Eight s and d bosons between the U(5), O(6) and SU(3) limits: the lowest L = 6 level

In the interacting boson model of a nucleus, eight bosons occupy one s and five d states. With n_d the number of d bosons, d̃_m = (−1)^m d_(−m) and T_k = [d† × d̃] coupled to rank k,
H = 65 n_d − Q·Q + 5 T₄·T₄, Q = d†s + s†d̃ − 0.8 (√7/2) T₂,
in units of the quadrupole strength. Bound E, the lowest energy with angular momentum L = 6.

Bounds are rounded outwards (lower ones down, upper ones up), and gaps come from the printed numbers. In the pair matrices, diagonal elements are rounded down, and the others away from zero.

Q = 0.2 Q′ + 0.8 Q″ mixes generators of O(6) and SU(3), so Q·Q = 0.2 Q′·Q′ + 0.8 Q″·Q″ − 0.28 T₂·T₂. In the labels σ of O(6) and τ of O(5), Q′·Q′ = σ(σ + 4) − τ(τ + 3), while Q″·Q″ = C/2 − 3L(L + 1)/8 with the SU(3) Casimir C = λ² + μ² + λμ + 3λ + 3μ, and T₂·T₂ = [4n_d(n_d + 5) − 4τ(τ + 3) + L(L + 1)]/14. Also T₄·T₄ = 18n_d(n_d + 5)/35 − [3τ(τ + 3) + L(L + 1)]/14. So at L = 6, H = f − 0.2 σ(σ + 4) − 0.4 C, with f = (2739/35) n_d + (464/175) n_d² − (333/350) τ(τ + 3) − 1.56, and E is at least the sum of the parts' minima. This L allows τ = 3, 4, 5, 6, 7, … with n_d = τ, τ + 2, …, and f is least at n_d = 3, τ = 3. With σ ≤ 8 and C ≤ 16·19 (at λ = 16, μ = 0), E ≥ 41991/175 − 19.2 − 121.6 ≥ 99.14. The first two parts both conserve τ, and together are tridiagonal in n_d, since σ(σ + 4) = 8·12 − P†P with P = d̃·d̃ − s². At τ = 3 the diagonal is (39331/175, 2977/7, 113791/175) and the off-diagonal −0.2·(√440, √312), with no eigenvalue below 224.66. Next, τ = 4 has none below 310.39, τ = 5 none below 399.92 and τ = 6 none below 493.24, nor do the remaining τ. So E ≥ 224.66 − 121.6 ≥ 103.06.

H is also a sum over 28 pairs, once one-body terms are shared among 7 partners. On the pair states (s², d²) of spin 0, (sd, d²) of spin 2 and d² of spin 4, the pair Hamiltonian, rounded so that its lowest eigenvalues can only fall, is [−1.4286, −4.4722; −4.4722, 36.2971], [7.5542, 2.9934; 2.9934, 26.16] and 20.04, with lowest eigenvalues ≥ −1.9516, 7.0844 and 20.04. So E ≥ 28·(−1.9516) ≥ −54.65. Fixing ⟨L·L⟩ = 42 gives 45.07.

Squares of one-body operators can't be negative, so they can be subtracted from H first, as can any multiple of L·L − 42, which vanishes in this sector. The best choice, rounded, is O₁†·O₁ + 2.22 (L·L − 42), with O₁ = −0.2 d†s + 0.9 s†d̃. The pair matrices become [1.8442, −3.6672; −3.6672, 62.23], [7.9871, 2.9934; 2.9934, 38.7728] and 1.5728, with lowest eigenvalues ≥ 1.6223, 7.6987 and 1.5728. So E ≥ 28·1.5728 ≥ 44.03. Unrounded, the bound is 45.23. Reoptimized, it falls to 45.07 without the squares of rank 2, while any other one kind can be left out to these digits.

The lowest L = 6 states of the three symmetry limits, and diagonalization (52 states), give upper bounds. The relaxations' moments are uncertified.
source | bound on E | ⟨n_d⟩ | ⟨n_d²⟩ | ⟨Q·Q⟩ | ⟨T₄·T₄⟩
U(5) vibrator | ≤ 159.15 | 3.00 | 9.00 | 63.28 | 5.49
O(6) γ-soft rotor | ≤ 244.83 | 4.11 | 18.31 | 88.04 | 13.13
SU(3) rotor | ≤ 343.21 | 5.44 | 31.17 | 118.53 | 21.57
diagonalization | ≤ 153.13 | 3.07 | 9.52 | 75.62 | 5.84
with squares (20 ms) | ≥ 45.23 | 1.29 | 10.32 | 52.48 | 2.78
pairs and L·L (20 ms) | ≥ 45.07 | 1.31 | 10.47 | 54.69 | 2.93
So 103.06 ≤ E ≤ 153.13, with the lower bound from the tridiagonal matrices. Relative to the quadrupole energy 75.62, the gaps are 71% for the separate Casimirs, 66% for the tridiagonal bound, 143% for pairs with ⟨L·L⟩ fixed and 143% with squares. Those last two fix only the mean of L·L, and mixing 21/136 of the true L = 16 level into the L = 0 one meets that at the energy (21/136)·561.12 + (115/136)·(−43.85) ≈ 49.56, which no positivity condition could exclude.

Two lower bounds and the upper bound, for even L up to 8:
L | tridiagonal | with squares | E ≤
0 | −129.74 | −43.88 | −43.85
2 | −55.66 | −31.65 | 18.13
4 | 21.94 | −2.68 | 83.69
6 | 103.06 | 45.23 | 153.13
8 | 187.67 | 112.38 | 226.57
E(2) − E(0) lies between 12.20 and 62.01, and the ratio [E(4) − E(0)]/[E(2) − E(0)] between 1.06 and 10.46.